Is there a gap in a chain of 3 species with biased exchange?

Each site of an infinite chain has the states |0⟩, |1⟩, |2⟩, and H = Σhᵢ, where hᵢ acts on 2 consecutive sites as P₁ + 3P₂ + 2P₃ + (1/4)P₄, with orthogonal projectors on
P₁: |01⟩ − 2|10⟩
P₂: |02⟩ − 4|20⟩
P₃: |12⟩ − 2|21⟩
P₄: |22⟩
Bound Δ, the infimum of the positive spectrum over all finite defects and domain walls between zero-energy states.

All bounds are rounded outwards (lower ones down, upper ones up). The percentage after “at least” comes from the printed bounds, and is rounded down.

The moves conserve the counts N(1) and N(2). Up to period 3, the repeating patterns on which no term acts are 0 and 1.

Upper bounds. H maps a finite defect in such patterns only to other shapes and positions of it, and any positive level among these is at least Δ (z is the Bloch phase per step, tried at ±1). A search of hundreds of defects for low levels gave these examples:
- …000 2 000… only hops, in steps of 1. On it 17H = 51 − 12z − 12z⁻¹. At z = 1 this is 27/17.
- …111 2 111… only hops, in steps of 1. On it 5H = 10 − 4z − 4z⁻¹. At z = 1 this is 2/5.
- …000 1 000… only hops, in steps of 1. On it 5H = 5 − 2z − 2z⁻¹. At z = 1 this is 1/5.

On 3 sites, h₁+h₂ splits the strings on which it acts into connected classes:
001 010 100 (and 1 more with this spectrum): [[1,−2,0], [−2,5,−2], [0,−2,4]]/5, eigenvalues 0, 3/5, 7/5
002 020 200: [[3,−12,0], [−12,51,−12], [0,−12,48]]/17, eigenvalues 0, 39/17, 63/17
012 021 102 120 201 210: [[51,−68,−34,0,0,0], [−68,151,0,0,−60,0], [−34,0,83,−60,0,0], [0,0,−60,274,0,−68], [0,−60,0,0,257,−34], [0,0,0,−68,−34,204]]/85, characteristic polynomial x(425x² − 1275x + 786)(425x³ − 3825x² + 10911x − 9591), eigenvalues 0, 0.867, 1.71, 2.13, 3.38, …
022 202 220: [[29,−48,0], [−48,204,−48], [0,−48,209]]/68, characteristic polynomial 4624x³ − 30056x² + 50005x − 10119, eigenvalues 0.234, 2.45, 3.82
112 121 211: [[2,−4,0], [−4,10,−4], [0,−4,8]]/5, eigenvalues 0, 6/5, 14/5
122 212 221: [[13,−16,0], [−16,40,−16], [0,−16,37]]/20, characteristic polynomial 400x³ − 1800x² + 1969x − 322, eigenvalues 0.198, 1.41, 2.90
222: 1/2

Lower bounds. Let εₘ be the least nonzero level of m consecutive terms with open ends. Terms more than 1 apart commute, so their products are ≥ 0, and ‖h‖ ≤ 3. Squaring the block and adding its translates, as Knabe did, then gives Δ ≥ (mεₘ − 3)/(m − 1), which no length below makes positive. A semidefinite program also finds a γ for which H² − γH splits into positive m-term pieces and positive distant products, so Δ ≥ γ.
m | largest matrix | εₘ ≥ | in the class of | unknowns in the program | γ | seconds
2 | 6 | 0.1976 | 122 | 4 | 0.199999 | 0.03
3 | 12 | 0.1829 | 1122 | – | not run | 0.01
4 | 30 | 0.1783 | 11122 | – | not run | 0.02
5 | 90 | 0.1767 | 111122 | – | not run | 0.04
6 | 210 | 0.1762 | 1111122 | – | not run | 0.1

A short certificate, checked exactly, is M = {h₁,h₂} + ΣᵢΣ_P aᵢ(P) g(P) Pᵢ ≥ 0, where h = Σg(P) P:
projector | g | a₁, a₂ | g − Σa
P₁ | 1 | 2/5, 2/5 | 1/5
P₂ | 3 | 3/2, 13/10 | 1/5
P₃ | 2 | 1/2, 13/10 | 1/5
P₄ | 1/4 | −1/2, 11/20 | 1/5
The anticommutators have total weight 1 at distance 1, as in H², and farther terms commute and have products ≥ 0. So the translates of M add up to at most H² − (1/5)H, and Δ ≥ 1/5. On each class of connected states on which a term acts, M is
001 010 100 (and 1 more with this spectrum): [[2,−6,4], [−6,18,−12], [4,−12,8]]/25, eigenvalues 0 (×2), 28/25
002 020 200: eigenvalues 0, 1.58, 7.82
012 021 102 120 201 210: [[646,−1140,−332,240,480,0], [−1140,2473,272,0,−1980,240], [−332,272,707,−1500,0,480], [240,0,−1500,5210,272,−2804], [480,−1980,0,272,4628,−1640], [0,240,480,−2804,−1640,3128]]/850, eigenvalues 0, 0.178, 0.797, 2.59, 6.64, …
022 202 220: eigenvalues 0.117, 2.26, 8.53
112 121 211: [[13,−34,16], [−34,89,−42], [16,−42,20]]/25, characteristic polynomial x(625x² − 3050x + 21), eigenvalues 0, (61 − 10√37)/25, (61 + 10√37)/25
122 212 221: [[215,−368,256], [−368,1040,−1008], [256,−1008,1102]]/400, eigenvalues 0.00312, 0.444, 5.45
222: 11/80

The certificate meets the last defect's level, so Δ = 1/5 exactly. The level ε₆ ≤ 0.1763, with ≈0, <1, 1, 3, 12, 84% of its energy on successive terms, lies at least 11% below Δ: the ends put it inside the bulk gap.